Ground state of 10 particles with the logarithmic repulsion −ln r on a cone

10 identical classical particles lie on the cone z = 0.5ρ, ρ ≤ 1 (ρ is the distance from the z axis). Each of the 45 pairs adds v = −ln r, with r the straight-line distance. Enclose the lowest energy E₀ over all configurations.

Bounds are rounded outwards (lower ones down, upper ones up). Gaps come from the printed bounds.

The tangent in r² at r = 1.49 gives v ≥ 0.10122 − 0.22522r² (rounded outwards). All points lie in a ball of squared radius 1, so Σ_pairs r² ≤ 100, and E₀ ≥ −17.97. A regular 10-gon at ρ = 1 has the distances 0.618, 1.176, 1.618, 1.902, 2. Unrounded, they give v = 0.481212, −0.161754, −0.481212, −0.642965, −0.693147, so E₀ ≤ −11.51292.

The best of 600 numerical descents (point group D10h), with its particles grouped by place on the meridian, and with distances and energies from the unrounded positions:
particles | ρ | z | azimuths φ (°) | nearest r | Σv within
10 | 1 | 0.5 | 0 36 72 108 144 180 216 252 288 324 | 0.618 | −11.512925
The total, verified and rounded up, gives E₀ ≤ −11.51292.

Let K(x, x′) = Σ_m K_m(s, s′) cos m(φ − φ′), s being the place on the meridian. If each K_m is a positive semidefinite form in a few functions of s, then Σ_ij K, with i = j included, is a sum of squares. Subtracting it and sharing the one-body terms among the pairs gives E₀ ≥ 45 min [v − 2K(x, x′) + W(x) + W(x′)] with W = −K(x, x)/9. With functions adapted to the trial configuration above, a semidefinite program picks K at sampled positions, and the minimum is then bounded rigorously on small cells that cover all positions. Its dual, the relaxed optimum, is a pair distribution that no configuration need have. The table gives its (uncertified) particle count and mean z. Gaps are relative to 10a|v′(a)| = 10.0, with a = 0.618 the median nearest distance.
functions for m = 0, 1, … | relaxed optimum | lower bound | gap | seconds
3 1 1 | 10 at 0.5 | −14.29 | 28% | 4.9
3 2 1 1 1 | 10 at 0.5 | −12.094 | 5.8% | 5.9
5 3 2 2 1 1 1 1 | 10 at 0.5 | −11.5328 | 0.20% | 5.3
6 5 4 3 3 2 2 2 1 1 1 | 10 at 0.5 | −11.51376 | 0.0084% | 5.7

A harmonic costs nothing on a thin ring where its own sum vanishes. On the trial's largest row, the unrounded angles give Σ_ij cos m(φ − φ′) = 0, 0, 0, 0, 0, 0, 0, 0, 0, 100 for m = 1 to 10. Most of the best kernel's gap of 0.00084 is lost in passing from sampled positions to whole cells.

In all, −11.51376 ≤ E₀ ≤ −11.51292, a gap of 0.0084% against the tangent's 65%.